A one-dimensional cluster A₂B₂ with contact forces

The real line holds two bosons A of mass 5 and two bosons B of mass 3. H = Σpᵢ²/2mᵢ + Σgᵢⱼδ(xᵢ − xⱼ) over six pairs (ħ = 1), where g(AA) = −1, g(AB) = −1 and g(BB) = −4. Is A₂B₂ stable, and where is the bottom E of its spectrum?

Decimal bounds, including those on the margin of stability, are rounded outwards (lower ones down, upper ones up). Percentages come from the printed bounds.

A pair of reduced mass μ has the cusp exp(−κ|x|), with κ = −μg: κ(AA) = 1 × 5/2 = 5/2, κ(AB) = 1 × 15/8 = 15/8 and κ(BB) = 4 × 3/2 = 6. So A₂ is bound at −½ × 5/2 × 1 = −5/4, AB is bound at −½ × 15/8 × 1 = −15/16 and B₂ is bound at −½ × 6 × 4 = −12.

Hall–Post: the internal kinetic energy is the sum of the pairs' relative ones with weights (mᵢ + mⱼ)/16, and each weight divides that pair's energy. That gives E ≥ −(5/4)/(5/8) − 4 × (15/16)/(1/2) − 12/(3/8) = −83/2 = −41.5000.

Barta: E is at least the least Hψ/ψ of any positive ψ. The product ψ of the six cusps cancels every δ, and decays in each gap at the rate a = Σκ of the pairs spanning it. With vᵢ = −∂ᵢ ln ψ/mᵢ, the four orderings up to reflection have
ordering | a | v | Hψ/ψ = −Σ½mv² | probability, rounded to sum to 1
AABB | 25/4, 15/2, 39/4 | −5/4, −1/4, −3/4, 13/4 | −125/32 − 5/32 − 27/32 − 507/32 = −83/4 | 0.4375
ABAB | 25/4, 49/4, 39/4 | −5/4, −2, 1/2, 13/4 | −125/32 − 6 − 5/8 − 507/32 = −211/8 | 0.2678
ABBA | 25/4, 49/4, 25/4 | −5/4, −2, 2, 5/4 | −125/32 − 6 − 6 − 125/32 = −317/16 | 0.2089
BAAB | 39/4, 49/4, 39/4 | −13/4, −1/2, 1/2, 13/4 | −507/32 − 5/8 − 5/8 − 507/32 = −527/16 | 0.0858
The least value, in BAAB, proves E ≥ −527/16 = −32.9375. The probabilities go as 1/Πa, halved for ABBA and BAAB with no separate mirror image, and averaging with their unrounded values gives E ≤ −224321/9708 ≤ −23.1068.

The v need not be a gradient. Squaring ∂ᵢ + mᵢvᵢ proves E ≥ −max Σ½mv² whenever the separation speeds of two neighbours, before and after their exchange, add up to at least −2g: 2 for AA, 2 for AB and 8 for BB. The optimum rounds to this, with v reversed and negated in mirror images.
ordering | v | Σ½mv²
AABB | −1.37, −0.37, −0.54, 3.46 | 23.4293
ABAB | −1.4, −1.62, 0.55, 3.04 | 23.45525
ABBA | −1.51, −2, 2, 1.51 | 23.4005
BAAB | −2.72, −0.5, 0.5, 2.72 | 23.4452
In AABB, for instance, AA has 2 × 1 = 2, AB has −0.17 + 2.17 = 2 with ABAB and BB has 2 × 4 = 8. Hence E ≥ −23.45525.

For an upper bound, let the rate in a gap depend freely on the two groups that it separates: a = 6.9 for A–AB₂, 9.7 for B–A₂B, 8.3 for A₂–B₂ and 12.4 for AB–AB.
ordering | probability | v | Σ½mv² | contacts Σga
AABB | 0.4205 | −1.38, −0.28, −7/15, 97/30 | 20.97 | −6.9 − 8.3 − 38.8 = −54
ABAB | 0.2815 | −1.38, −11/6, 0.54, 97/30 | 26.21 | −6.9 − 12.4 − 9.7 = −29
ABBA | 0.1979 | −1.38, −11/6, 11/6, 1.38 | 19.61 | −6.9 − 49.6 − 6.9 = −63.4
BAAB | 0.1001 | −97/30, −0.54, 0.54, 97/30 | 32.82 | −9.7 − 12.4 − 9.7 = −31.8
The unrounded entries give E ≤ −23.2395, and sums of 3, 8 and 24 such functions, with identical particles told apart and then symmetrized, give −23.2836, −23.3227 and −23.3303 (0.70 s).

Against E ≤ −23.3303, relative gaps are 78% for Hall–Post, 41% for Barta and 0.44% for the unrounded v, whose bound is −23.4338 (7 ms). Uncertified, the optimum's multipliers (and the trial state) give probability 0.400 (0.409) to AABB, 0.295 (0.286) to ABAB and 0.178 (0.192) to ABBA, the trial state's three likeliest orderings, while ⟨δ⟩ is 4.10 (4.14) for AA, 4.13 (4.09) for AB and 6.56 (6.54) for BB.

The same bound on the fragments gives thresholds of at least −15.9232 for A + AB₂, −53/4 for A₂ + B₂, at least −4.1595 for B + A₂B and −15/8 for AB + AB. So A₂B₂ is stable, by at least 7.4071, or about 32% of |E|.